Building a superpotential for a string-breaking potential for bottom–charm mesons, one function at a time

In the continuum in three dimensions, H = −0.4∇² + V(r), in GeV and GeV⁻¹, for a reduced mass of 1.25, with V(r) = −0.5/r + 2(1 − e^(−0.1r)). Bound the lowest level E with ℓ = 0 and with ℓ = 1 by factorizing H. Errors are relative to the binding energy below V(∞) = 2.

Bounds are rounded outwards (lower ones down, upper ones up). Errors come from the printed numbers, unless stated otherwise.

For ℓ = 0 and any φ(r), let A = d/dr − 1/r + φ. On reduced radial functions H = 0.4A†A + L, where L = V + 0.4(φ′ + 2φ/r − φ²), so E ≥ inf L (Barta), as A†A ≥ 0. If the solution of Au = 0 has a finite norm and energy, it gives the upper bound ⟨L⟩. Maximizing inf L is a convex problem. Of 27 candidate terms, each step adds the one that does best and can be rounded and proved in interval arithmetic, with near ties going to the shorter formula. A few of the others, picked by rank, are compared with it, using unrounded and uncertified optima. The tables give each step's bounds, L at a few radii, and the time to round and prove the lower bound. Errors are measured from the middle of the node count's interval.

1. Alone, a constant leaves an error of 4.3%. Using 1/(5 + r) instead would make it 1.8 times as large, and using e^(−0.2r) instead would make it 1.9 times as large. With φ = 0.9, L = 0.22/r + 1.676 − 2e^(−0.1r) ≥ 0.084, tightest at r ≈ 1.1. Here u = r exp(−0.9r).
2. Adding e^(−0.2r) removes 98% of the error. That gain would be 97% as large with r/(25 + r²), 96% with r e^(−0.04r²) and under 1% with 1/r. With φ = 1.84 − 1.2e^(−0.2r), L = 0.972/r + 0.64576 − 2e^(−0.1r) − 0.96e^(−0.2r)/r + 1.8624e^(−0.2r) − 0.576e^(−0.4r) ≥ 0.1606, tightest at r ≈ 0.87 and 3.7. Here u = r exp(−1.84r − 6e^(−0.2r)).
3. Adding r/√(1 + r²) removes 94% of the error. That gain would be 95% as large with 1/(2 + r), 81% with r/(4 + r²) and under 1% with 1/r. With φ = 1.805 − 33e^(−0.2r)/28 + 0.02168r/√(1 + r²), L = 0.944/r + 0.69679 − 2e^(−0.1r) − 33e^(−0.2r)/(35r) + 12573e^(−0.2r)/7000 + 0.026016/√(1 + r²) − 0.03130592r/√(1 + r²) − 1089e^(−0.4r)/1960 + 8943r e^(−0.2r)/(437500√(1 + r²)) − 0.00018800896r²/(1 + r²) − 0.008672r²/(1 + r²)^(3/2) ≥ 0.16221, tightest at r ≈ 1.1 and 2.7.

A validated node count gives 0.16230912 < E < 0.16230913.
step | lower | error | upper | error | L(0.2) | L(0.73) | L(1.4) | L(2.3) | L(4) | time
1 | 0.084 | 4.3% | 0.174 | 0.64% | 0.816 | 0.118 | 0.094 | 0.183 | 0.390 | 7 ms
2 | 0.1606 | 0.093% | 0.1623126 | 0.00019% | 0.1912 | 0.1609 | 0.1616 | 0.1620 | 0.1608 | 30 ms
3 | 0.16221 | 0.0054% | 0.16230930 | 9.5×10⁻⁶% | 0.162666 | 0.162312 | 0.162243 | 0.162255 | 0.16381 | 90 ms

Refitting without one term multiplies the final unrounded error by 680 (a constant), 440 (e^(−0.2r)) and 17 (r/√(1 + r²)). At step 3 the dual optimum (uncertified), the lowest-energy distribution that these terms can't rule out, puts probabilities 0.084, 0.636 and 0.280 at r ≈ 0.312, 1.13 and 2.67. Its ⟨r⟩ ≈ 1.49 and ⟨V⟩ ≈ −0.196 compare with the true 1.49 and −0.196.

For ℓ = 1, L = V + 0.4(φ′ + 4φ/r − φ²).

1. Alone, a constant leaves an error of 4.6%. Using 1/(10 + r) instead would make it 1.4 times as large, and using e^(−0.1r) instead would make it 1.5 times as large. With φ = 0.9, L = 0.94/r + 1.676 − 2e^(−0.1r) ≥ 0.494, tightest at r ≈ 2.5. Here u = r² exp(−0.9r).
2. Adding e^(−0.2r) removes 99% of the error. That gain would be 99% as large with r e^(−0.1r). With φ = 1.627 − 1.284e^(−0.2r), L = 2.1032/r + 0.9411484 − 2e^(−0.1r) − 2.0544e^(−0.2r)/r + 1.7739744e^(−0.2r) − 0.6594624e^(−0.4r) ≥ 0.5594, tightest at r ≈ 1.7 and 3.8. Here u = r² exp(−1.627r − 6.42e^(−0.2r)).
3. Adding r e^(−0.25r²) removes 75% of the error. That gain would be 60% as large with r/(4 + r²). With φ = 1.642 − 1.3173e^(−0.2r) + 0.0084r e^(−0.25r²), L = 2.1272/r + 0.9215344 − 2e^(−0.1r) − 2.10768e^(−0.2r)/r + 1.83578928e^(−0.2r) − 0.694111716e^(−0.4r) + 0.0168e^(−0.25r²) − 0.01103424r e^(−0.25r²) − 0.00168r²e^(−0.25r²) + 0.008852256r e^(−0.05r(4 + 5r)) − 0.000028224r²e^(−0.5r²) ≥ 0.55987, tightest at r ≈ 2.1 and 4.5.

A validated node count gives 0.56003045 < E < 0.56003046.
step | lower | error | upper | error | L(0.7) | L(1.7) | L(2.6) | L(3.8) | L(6) | time
1 | 0.494 | 4.6% | 0.573 | 0.90% | 1.154 | 0.542 | 0.495 | 0.556 | 0.735 | 7 ms
2 | 0.5594 | 0.044% | 0.5600333 | 0.00020% | 0.5733 | 0.55941 | 0.55978 | 0.55946 | 0.56542 | 40 ms
3 | 0.55987 | 0.011% | 0.56003087 | 0.000029% | 0.56141 | 0.55992 | 0.55995 | 0.56002 | 0.56259 | 90 ms

At step 3 the dual optimum (uncertified), the lowest-energy distribution that these terms can't rule out, puts probabilities 0.08, 0.65 and 0.27 at r ≈ 1.10, 2.17 and 4.52. Its ⟨r⟩ ≈ 2.72 and ⟨V⟩ ≈ 0.251 compare with the true 2.72 and 0.251.

These factorizations alone put the excitation energy between 0.39756 and 0.39783.